Boundary terms in a cluster bound for the infinite-U Hubbard model on the chain at n = 4/5

Spin-½ electrons move on an infinite one-dimensional lattice, and the operators c are projected so that no site is doubly occupied. The bonds are j–(j+1). Each site has two bonds.

  H = −Σ_bonds t T_ij,

with T_ij = Σ_σ (c†_iσ c_jσ + h.c.) and n_i = n_i↑ + n_i↓. Here t = 1. There are n = 4/5 electrons per site, and e is the ground-state energy per site.

Take 6 consecutive sites, numbered 1 to 6. Which equalities between the means of equivalent operators raise its lower bound on e most, starting from equal weights?

Bounds are rounded outwards (lower ones down, upper ones up). Gaps and percentages come from the printed numbers.

Averaging a ground state over the lattice's symmetries keeps its energy and gives equivalent terms equal means. So if a cluster operator h has the same total coefficient, for each type of term, as one cell of H − μ Σ n_i, then e − 0.8μ = ⟨h⟩, which is at least the lowest level λ of h over all sectors of particle number and Sᶻ. Each bound has its own best μ, and a cluster's means refer to a mixture of the lowest states of h with the right density. The cluster has the bonds 12 23 34 45 56. Equal weights give
  h = −0.2(T_12 + T_23 + T_34 + T_45 + T_56) − μ[(1/6)(n_1 + n_2 + n_3 + n_4 + n_5 + n_6)],
and e ≥ −0.4103 at μ ≈ 1.50. The largest sector has 90 states. Some of the means that should agree are (uncertified)
  T_12 0.281, T_23 0.484, T_34 0.522;
  n_1 0.911, n_2 0.771, n_3 0.718.

Upper bounds come from trial states. Uncorrelated sites, filled at random, have energy 0. A Fermi sea with one fixed spin direction on each site (a net spin of 0.40 per site) gives e ≤ −0.3741. A matrix-product state of bond dimension 16 gives e ≤ −0.3741, with Sᶻ = 2/5 per cell. A gap is the distance from a lower bound to −0.3741, relative to the energy 0.3741 gained over the uncorrelated sites.

If operators F and G are equivalent in the lattice, a multiple of F − G may be added to h, and the best one forces ⟨F⟩ = ⟨G⟩. Below, operators are averaged over the permutations generated by (1 6)(2 5)(3 4). For the five types of operator whose means disagree most, among simple ones on up to three orbitals, imposing just the most violated relation gives
  n_1 T_34 − n_3 T_56, with mean 0.263: e ≥ −0.4015;
  T_34 − T_12, with mean 0.241: e ≥ −0.4029;
  n_1 n_2 − n_3 n_4, with mean 0.236: e ≥ −0.4027;
  n_2 T_34 − n_3 T_12, with mean 0.226: e ≥ −0.4036;
  n_1 T_45 − n_2 T_56, with mean 0.223: e ≥ −0.3930.
Each step below makes such trials and keeps the best, reoptimizing all coefficients.
step | F | G | ⟨F⟩, ⟨G⟩ before | both after | lower bound | its rise as a share of the starting gap
1 | n_1 T_45 | n_2 T_56 | 0.452, 0.229 | 0.354 | −0.3930 | 48%
2 | n_1 | n_2 | 0.823, 0.765 | 0.807 | −0.3895 | 10%
3 | n_2 n_3 n_5 | n_1 n_3 n_4 | 0.437, 0.413 | 0.430 | −0.3881 | 3.9%
4 | n_1 | n_3 | 0.802, 0.795 | 0.800 | −0.3878 | 0.8%
5 | n_3 T_56 | n_1 T_34 | 0.362, 0.353 | 0.361 | −0.3874 | 1.1%

Steps 1, 3 and 5 bring in operators that h did not contain. Rounded to three decimals, the final certificate, at μ = 1.584, adds to h
  −0.051(n_1 T_45 − n_2 T_56) + 0.191(n_1 − n_2) + 0.078(n_2 n_3 n_5 − n_1 n_3 n_4) + 0.259(n_1 − n_3) + 0.092(n_3 T_56 − n_1 T_34).
With 0, 1, 2, … electrons the lowest levels are about 0.00, −0.72, −1.26, −1.56, −1.655, −1.655, −1.58. The proved minimum gives e ≥ −1.6546 + 1.584 × 0.8 = −0.3874.

Optimizing the weights of H's terms imposes 4 relations and gives −0.3874. Whole families, with S_i the spin at i and S_ij = ½ c†_i σ c_j + h.c. (σ being the Pauli matrices), add next to nothing to that. The trials were of T_ij, n_i n_j, S_i·S_j, n_k T_ij, S_k·S_ij, n_k n_i n_j and n_k S_i·S_j, alone and in combination.

Result: −0.3874 ≤ e ≤ −0.3741, a gap of 3.6%. The lower bound comes from step 5, as worked above.